Lower bounds from smaller clusters, for charges (−2, −2, +3, +3) of masses (10, 3, 2, 1)

Four point charges move in continuous three-dimensional space, with H = Σ pᵢ²/2mᵢ + Σᵢ<ⱼ qᵢqⱼ/rᵢⱼ and ħ = 1. Particles 1 to 4 have charges −2, −2, +3, +3 and masses 10, 3, 2, 1. E is the bottom of the spectrum, at zero total momentum. Labels such as 13 name groups of particles. Bound E by splitting H.

Bounds are rounded outwards (lower ones down, upper ones up). Gaps, and percentages of them, come from the printed numbers.

If H is split into pieces, E is at least the sum of their ground energies. An attraction −g/r with kinetic energy νk²/2, where the momentum k is conjugate to the separation, has the ground energy −g²/(2ν). An isolated pair has ν = 1/mᵢ + 1/mⱼ:
attracting pairs | g | ν | energy alone
13 | 6 | 0.6 | −30
14 | 6 | 1.1 | −16.36
23 | 6 | 5/6 | −21.6
24 | 6 | 4/3 | −13.5

Drop the repulsions (12, 34) and divide each particle's kinetic energy equally among its attractions. Rounded down, the pairs get ν₁₃ = 0.3; ν₁₄ = 0.55; ν₂₃ = 5/12; ν₂₄ = 2/3, so E ≥ −½[36/0.3 + 36/0.55 + 36/(5/12) + 36/(2/3)] ≥ −162.93. Better, particle 1 gives all to 13; 2 gives all to 23; 3 gives 0.73 to 13 and 0.27 to 23; 4 gives 0.5 to 14 and 0.5 to 24. Then ν₁₃ = 0.465; ν₁₄ = ν₂₄ = 0.5; ν₂₃ = 0.4683, and E ≥ −½[36/0.465 + 2 × 36/0.5 + 36/0.4683] ≥ −149.15.

At zero total momentum p₁ can be eliminated, and any combination Σcₙpₙ with cⱼ − cᵢ = 1 (and c₁ = 0) is conjugate to the separation of i and j. A semidefinite program picks
k₁₃ = 0.416p₂ + p₃ + 0.219p₄, ν₁₃ = 0.493
k₁₄ = 0.228p₂ + 0.104p₃ + p₄, ν₁₄ = 0.717
k₂₃ = −0.607p₂ + 0.393p₃ − 0.177p₄, ν₂₃ = 0.601
k₂₄ = −0.339p₂ − 0.08p₃ + 0.661p₄, ν₂₄ = 0.774
To three decimals, Σνk² is 0.433p₂² + 0.599p₃² + 1.098p₄² + 0.199p₂·p₃ + 0.199p₂·p₄ + 0.2p₃·p₄, and twice the kinetic energy is 0.433p₂² + 0.6p₃² + 1.1p₄² + 0.2p₂·p₃ + 0.2p₂·p₄ + 0.2p₃·p₄. Unrounded, the latter minus the former is positive semidefinite. So E ≥ −½[36/0.493 + 36/0.717 + 36/0.601 + 36/0.774] ≥ −114.83.

A triple can also keep part of a repulsion. Each takes a positive part of the kinetic form, which fixes its three ν (rounded here, with their shares of the isolated values; the rest of each is spent in triples that lack that pair). Its energy is at least inf (hφ)/φ for its Hamiltonian h and any φ > 0 (Barta). Here log φ is a polynomial of 255 terms in compactified distances, and Bernstein expansions verify the infimum. With optimized shares:
134: potential −3.6/r₁₃ − 4.92/r₁₄ + 4.68/r₃₄, with ν₁₃ = 0.3368 (56%), ν₁₄ = 0.6204 (56%), ν₃₄ = 0.5780 (39%). Its pair 14 alone would have −19.51, and the triple is above −19.704.
234: potential −3.24/r₂₃ − 4.68/r₂₄ + 4.32/r₃₄, with ν₂₃ = 0.3908 (47%), ν₂₄ = 0.7565 (57%), ν₃₄ = 0.1761 (12%). Its pair 24 alone would have −14.48, and the triple is above −14.577.
123: potential −2.4/r₁₃ − 2.76/r₂₃ + 3.08/r₁₂, with ν₁₃ = 0.2489 (41%), ν₂₃ = 0.3311 (40%), ν₁₂ = 0.0165 (3.8%). Its pair 13 alone would have −11.57, and the triple is above −11.668.
124: potential −1.08/r₁₄ − 1.32/r₂₄ + 0.92/r₁₂, with ν₁₄ = 0.2778 (25%), ν₂₄ = 0.2963 (22%), ν₁₂ = 0.0008 (0.18%). Its pair 24 alone would have −2.940, and the triple is above −3.676.
So E ≥ −19.704 − 14.577 − 11.668 − 3.676 ≥ −49.63.

From above, the separately calculated fragments 13 + 24 give E ≤ −43.50, which 200 correlated Gaussians don't improve. Relative to that energy:
pieces | E ≥ | gap | seconds
pairs, equal shares | −162.93 | 275% | –
pairs, tuned shares | −149.15 | 243% | –
pairs, mixed momenta | −114.83 | 164% | 0.04
triples | −49.63 | 14% | 110
Thus −49.63 ≤ E ≤ −43.50, from the row for triples. Triples close 91% of the gap that pairs leave.

The rest is uncertified. The triples' own trial energies add up to −49.20, so up to about 7.0% of their gap comes from bounding them, and the rest from the splitting. With the repulsions dropped, the best triples would give about −111. The last column is the loss, relative to |E|, of the best splitting without that triple and its copies.
triple | loss without it
134 | 31%
234 | 28%
123 | 32%
124 | 5.0%